A lower bound worked in full for HOOH⁺, (3e, 3o)

The model geometry is planar C2h, with these bond lengths in Å: O1–O2 1.28; O1–H1, O2–H2 1.00. Angle: H1–O1–O2 106°. Dihedral: H1–O1–O2–H2 180°. H is the Coulomb Hamiltonian of 3 electrons in the 3 natural orbitals of a ²Bg CASSCF/cc-pVDZ solution, with 7 inner orbitals (3 ag, 1 au, 3 bu) kept full.

Orbitals (C2h labels; main atomic weights):
1 (ag): σ(O1–O2); O 2p 97%
2 (bg): π*(O1–O2); O 2p 100%
3 (bu): σ*(O1–O2); O 2p 79%, O 2s 16%

With E_pq = Σ_σ a†_pσ a_qσ, and leaving out the constant energy of the nuclei and inner orbitals, H = Σ h_pq E_pq + ½ Σ (pq|rs)(E_pq E_rs − δ_qr E_ps). The integrals below, rounded to whole millihartrees (mEh), define this finite model, whose lower bounds say nothing about the continuum. Those not related to them by permutation symmetry are zero.
h₁₁ = −2560, h₂₂ = −2066, h₃₃ = −1755
(11|11) = 741, (22|22) = 614, (33|33) = 862, (11|22) = 599, (11|33) = 779, (22|33) = 652
(12|12) = 18, (13|13) = 245, (23|23) = 33

Enclose its lowest doublet energy E by a trial state and a certificate short enough to check.

Energy bounds are rounded outwards (lower ones down, upper ones up), and floors on eigenvalues and the certificate's constant are rounded down. Gaps come from the printed energies.

The determinant Φ with occupations |210⟩ has E₀ = 2h₁₁ + h₂₂ + (11|11) + 2(11|22) − (12|12) = −5265. These orthogonal functions have its spin:
E₃₁²Φ/2, with coupling to Φ (13|13) = 245, lies −2h₁₁ + 2h₃₃ − (11|11) + (33|33) − 2(11|22) + 2(22|33) + (12|12) − (23|23) = 1822 above it
On Φ and these, H − E₀ has the lower triangle [0; 245, 1822]. The coefficients 1, −0.13 give E ≤ −5265 − 32.9082/1.0169 ≤ −5297.36. Full CI, which is numerically exact, gives E ≤ −5297.369, so the correlation energy E₀ − E is 32.369 mEh.

On 3 electrons, H is a sum over pairs of K = (h + h′)/2 + v, where h and h′ act on the pair's two electrons and v is their repulsion. A doublet has on average 1.5 singlet and 1.5 triplet pairs. Each costs at least K's lowest eigenvalue for its spin (the D condition). The normalized pair 11 has 2×(−2560)/2 + 741 = −1819.0, and 12 has (−2560 − 2066)/2 + 599 ± 18. Here are K's blocks, as rounded lower triangles, each with a floor on its eigenvalues that was proved by exact elimination.
Singlet 11, 22, 33: [−1819.0; 18.0, −1452.0; 245.0, 33.0, −893.0] ≥ −1880.1
Singlet 12: −1696.0
Singlet 13: −1133.5
Singlet 23: −1225.5
Triplet 12: −1732.0
Triplet 13: −1623.5
Triplet 23: −1291.5
So E ≥ −1.5×1880.1 − 1.5×1732.0 ≥ −5418.2, a gap of 373% of the correlation energy.

Holes give the Q condition. The full shell has the Fock elements F₁₁ = −2560 + 741 + 2×599 − 18 + 2×779 − 245 = 674, F₂₂ = −2066 + 614 + 2×599 − 18 + 2×652 − 33 = 999 and F₃₃ = −1755 + 862 + 2×779 − 245 + 2×652 − 33 = 1691, and the energy tr(h + F) = −3017. Its 3 holes have −F for h and the same repulsion, and form 1.5 singlet and 1.5 triplet pairs.
Singlet 11, 22, 33: [67.0; 18.0, −385.0; 245.0, 33.0, −829.0] ≥ −893.2
Singlet 12: −219.5
Singlet 13: −158.5
Singlet 23: −660.0
Triplet 12: −255.5
Triplet 13: −648.5
Triplet 23: −726.0
So E ≥ −3017 − 1.5×893.2 − 1.5×726.0 = −5445.8, a gap of 459%.

Subtracting squares first does better. Let γ_pq = ⟨E_pq⟩ and Γ_pq,rs = Σ_στ ⟨a†_pσ a†_qτ a_sτ a_rσ⟩ = Γ_qp,sr = Γ_rs,pq in a real state, so that ⟨H⟩ = Σ h_pq γ_pq + ½ Σ (pr|qs) Γ_pq,rs. ‖B‖² is ⟨B†B⟩ summed over any spin components, P†_pq = a†_p↑a†_q↓ + a†_q↑a†_p↓ (one term if p = q), and σ_pq = a†_p σ a_q with Pauli's matrices.
s₁ = ‖σ₁₁‖² = 3γ₁₁ − 3Γ₁₁,₁₁
s₂ = ‖P†₁₁ + 0.13P†₃₃ + 0.02P†₂₂‖² = 1.0173 − γ₁₁ − 0.0004γ₂₂ − 0.0169γ₃₃ + 0.5Γ₁₁,₁₁ + 0.0002Γ₂₂,₂₂ + 0.00845Γ₃₃,₃₃ + 0.02Γ₁₁,₂₂ + 0.13Γ₁₁,₃₃ + 0.0026Γ₂₂,₃₃
s₃ = ‖E₁₃ + 0.13E₃₁‖² = 0.0169γ₁₁ + γ₃₃ + 1.0169Γ₁₃,₃₁ + 0.26Γ₁₁,₃₃
s₄ = ‖σ₃₃‖² = 3γ₃₃ − 3Γ₃₃,₃₃
s₅ = ‖P†₂₂ − 0.02P†₁₁‖² = 1.0004 − 0.0004γ₁₁ − γ₂₂ + 0.0002Γ₁₁,₁₁ + 0.5Γ₂₂,₂₂ − 0.02Γ₁₁,₂₂

In ⟨H⟩ − 107.5s₁ − 685s₂ − 151.6s₃ − 127s₄ − 1.8s₅, these coefficients change:
constant: −1.0173×685 − 1.0004×1.8 ≥ −698.66
γ₁₁: −2560 − 3×107.5 + 685 − 0.0169×151.6 + 0.0004×1.8 ≈ −2200.06
γ₂₂: −2066 + 0.0004×685 + 1.8 ≈ −2063.93
γ₃₃: −1755 + 0.0169×685 − 151.6 − 3×127 ≈ −2276.02
Γ₁₁,₁₁: 370.5 + 3×107.5 − 0.5×685 − 0.0002×1.8 ≈ 350.5
Γ₁₃,₃₁: 245 − 1.0169×151.6 ≈ 90.84
Γ₂₂,₂₂: 307 − 0.0002×685 − 0.5×1.8 ≈ 305.96
Γ₃₃,₃₃: 431 − 0.00845×685 + 3×127 ≈ 806.21
Γ₁₁,₂₂: 18 − 0.02×685 + 0.02×1.8 ≈ 4.34
Γ₁₁,₃₃: 245 − 0.13×685 − 0.26×151.6 ≈ 116.53
Γ₂₂,₃₃: 33 − 0.0026×685 ≈ 31.22
Sharing each, unrounded, among its equal moments gives new integrals, and a new K.
Singlet 11, 22, 33: [−1499.06; 4.34, −1452.00; 116.53, 31.22, −663.60] ≥ −1515.02
Singlet 12: at least −1515.00
Singlet 13: at least −1368.21
Singlet 23: at least −1484.98
Triplet 12: at least −1551.00
Triplet 13: at least −1549.89
Triplet 23: at least −1550.98
So E ≥ −698.66 − 1.5×1515.02 − 1.5×1551.00 = −5297.69, a gap of 0.99%, and with the short trial state −5297.69 ≤ E ≤ −5297.36.

What each square buys, with the weights optimized afresh each time:
square | E ≥ with those up to it | E ≥ with all but it
s₁ | −5334.5 | −5374.2
s₂ | −5313.3 | −5305.4
s₃ | −5301.2 | −5303.3
s₄ | −5297.7 | −5301.2
s₅ | −5297.7 | −5297.7

A semidefinite program over all squares of aa, a†a† and a†a (DQG) certifies −5297.479 (a gap of 0.34%, in 0.03 s). Adding T1 and T2′, the sums of two squares of cubic operators whose three-electron terms cancel, gives −5297.370 (exact but for rounding).